Ground-state conditions on ⟨X⟩ for the transverse-field Ising ferromagnet on the NbO net, h = 2

Spins 1/2 with Pauli matrices X, Y, Z sit on the infinite NbO net (a cubic net of square-planar sites). Its 3D cell has three sites (A1 to A3), and A2(−1,−1,0) is A2 shifted by (−1,−1,0) cells. Each cell's six bonds are equivalent, with J = −1: A1–A2, A1–A2(−1,−1,0), A1–A3(−1,0,0), A1–A3(0,0,1), A2–A3, A2–A3(0,1,1).
H = Σ J ZᵢZⱼ − h Σ Xᵢ counts each bond once, with h = 2. Bound x, the mean of ⟨X⟩ over the sites, from both sides, for every periodic state that has the least energy per site, e.

Bounds and ranges are rounded outwards (lower ends down, upper ends up). Widths and percentages come from the printed numbers.

Let z be the mean of ⟨ZZ⟩ over the bonds and x that of ⟨X⟩ over the sites. Then e = −2z − 2x. A ground state is stationary, ⟨[H, O]⟩ = 0 for any local O. It is also stable, ⟨P†[H, P]⟩ ≥ 0, as no local operator P can lower its energy (Bratteli–Kishimoto–Robinson). Both conditions are linear in the state, so they survive averaging over symmetries.

Call A1 site 0 and its neighbours A2, A3(−1,0,0), A3(0,0,1), A2(−1,−1,0) sites 1 to 4. Then
  [H, Z₀]/2i = 2Y₀
  [H, Y₀]/2i = −2Z₀ + X₀Z₁ + X₀Z₂ + X₀Z₃ + X₀Z₄
For P = aZ₀ + ibY₀, stability reads a²(2x) + 2ab(2) + b²(2x + 4z) ≥ 0 for all real a and b. So x > 0 and, since |⟨ZZ⟩| ≤ 1, the determinant gives 2x² + 4x ≥ 2. That alone proves x ≥ 0.414.
Stationarity of Y₀Z₁, with equivalent strings merged, is
  x + 2⟨Y₀Y₁⟩ − 2z + 2⟨X₀Z₁Z₂⟩ + ⟨X₀Z₁Z₄⟩ = 0.

Any state bounds e from above. These repeat a unit along the given cell vectors, perhaps with commuting or disjoint gates on top, so that interval arithmetic can evaluate them on the infinite lattice.
optimized unit | repeated by | e ≤
three unentangled spins | (1,0,0) (0,1,0) (0,0,1) | −2.5 + 10⁻⁶
three spins with 6 commuting gates exp(−iθSᶻSᶻ), one a bond, in local axes | (1,0,0) (0,1,0) (0,0,1) | −2.5104
one 15-site cluster | (1,2,1) (1,1,−1) (1,−1,0) | −2.5062
one 15-site cluster joined by one 4-site, three 3-site and one 2-site gate | (2,2,1) (1,0,1) (0,1,2) | −2.5102

The matrix ⟨P†Q⟩ over any list of operators is positive semidefinite in every state. A ground state averaged over symmetries keeps its energy, so entries can be equated under translations and 48 point operations, and many vanish or coincide by spin symmetries and time reversal. Optimizing over the remaining entries, or moments, is a semidefinite program, whose dual certificate is verified in interval arithmetic. The list is centred on A1, with 1 included, and reach is the sum of an operator's sites' distances from the centre, in bonds. This positivity uses X, Y, Z to reach 3 (135); H's own bond strings to reach 3 (16); other Pauli strings on bonds to reach 3 (128); products of spins two steps apart to reach 2 (162). Stability uses X, Y, Z to reach 3 (135); bond strings to reach 1 (36). The equations come from those short products O of two listed operators whose commutator needs no new moment. Each row minimizes and maximizes x, and also e where no trial energy is assumed.
row | constraints | moments | equations | x | width, of the possible 2 | e | seconds for x
1 | positivity, and e at most the unentangled state's | 1049 | 0 | 0.436 to 0.626 | 9.5% | ≥ −2.5151 | 4
2 | positivity, and e at most the best trial state's | 1049 | 0 | 0.478 to 0.583 | 5.3% | ≥ −2.5151 | 4
3 | positivity and stationarity, with no trial state | 1049 | 47 | −0.887 to 0.887 | 89% | −2.5148 to 2.5148 | 3
4 | row 3, and stability for P on one site | 1049 | 47 | 0.498 to 0.887 | 19% | −2.5148 to −2.0242 | 4
5 | row 3, and stability for sums of one-site operators | 1102 | 67 | 0.507 to 0.874 | 18% | −2.5147 to −2.1426 | 5
6 | row 5, with bond strings in those sums | 1276 | 115 | 0.522 to 0.869 | 17% | −2.5147 to −2.2344 | 6
7 | row 6 without stationarity | 1276 | 0 | 0.520 to 0.880 | 18% | −2.5150 to −2.2251 | 6
8 | row 6, and e at most the best trial state's | 1276 | 115 | 0.522 to 0.540 | 0.90% | ≥ −2.5147 | 6
9 | row 8 with longer lists | 2818 | 329 | 0.522 to 0.536 | 0.70% | ≥ −2.5133 | 59

Row 9 takes H's own bond strings to reach 5 (52); three-spin products to reach 2 (162) for positivity and bond strings to reach 3 (144) for stability. The trial energy alone (row 2) leaves a window of 0.105, stability and stationarity alone (row 6) leave 0.347, and together (row 8) they leave 0.018. With no wavefunction at all, the conditions prove e ≤ −2.2344, which is weaker than even the unentangled state.

The rows' certificates aren't printed. Row 9 gives the best lower bound on e, and a trial state the best upper one. So −2.5133 ≤ e ≤ −2.5104, which is 0.0104 to 0.0133 below the unentangled state's −2.5. Quantum Monte Carlo on 1536 sites at temperature 1/10 gives an uncertified −2.5120 ± 0.0005.
The result is 0.522 ≤ x ≤ 0.536, from row 9. The unentangled state has 0.500, which is ruled out, and the best trial state has 0.521, which is ruled out. Row 8 also bounds other symmetry-averaged means:
mean | proved range
z | 0.715 to 0.734
ZZ on A1–A3 (2 steps apart) | 0.697 to 0.721
ZZ on A1–A1(1,1,0) (2 steps apart) | 0.696 to 0.722
ZZ on A1–A1(1,0,0) (3 steps apart) | 0.693 to 0.721
ZZ on A1–A3(0,1,0) (3 steps apart) | 0.692 to 0.721
ZZ on A1–A1(0,1,1) (4 steps apart) | 0.684 to 0.726

At other fields, row 6 needs no trial state to give:
h | x | e | width of e's range, relative to its lower end
0.5 | 0.125 to 0.650 | −2.0314 to −0.8314 | 59%
1 | 0.252 to 0.735 | −2.1259 to −1.3187 | 38%
1.5 | 0.384 to 0.809 | −2.2859 to −1.7774 | 22%
2.5 | 0.669 to 0.911 | −2.8170 to −2.6975 | 4.2%
3 | 0.822 to 0.939 | −3.1982 to −3.1680 | 0.94%
4 | 0.963 to 0.967 | −4.1289 to −4.1273 | 0.039%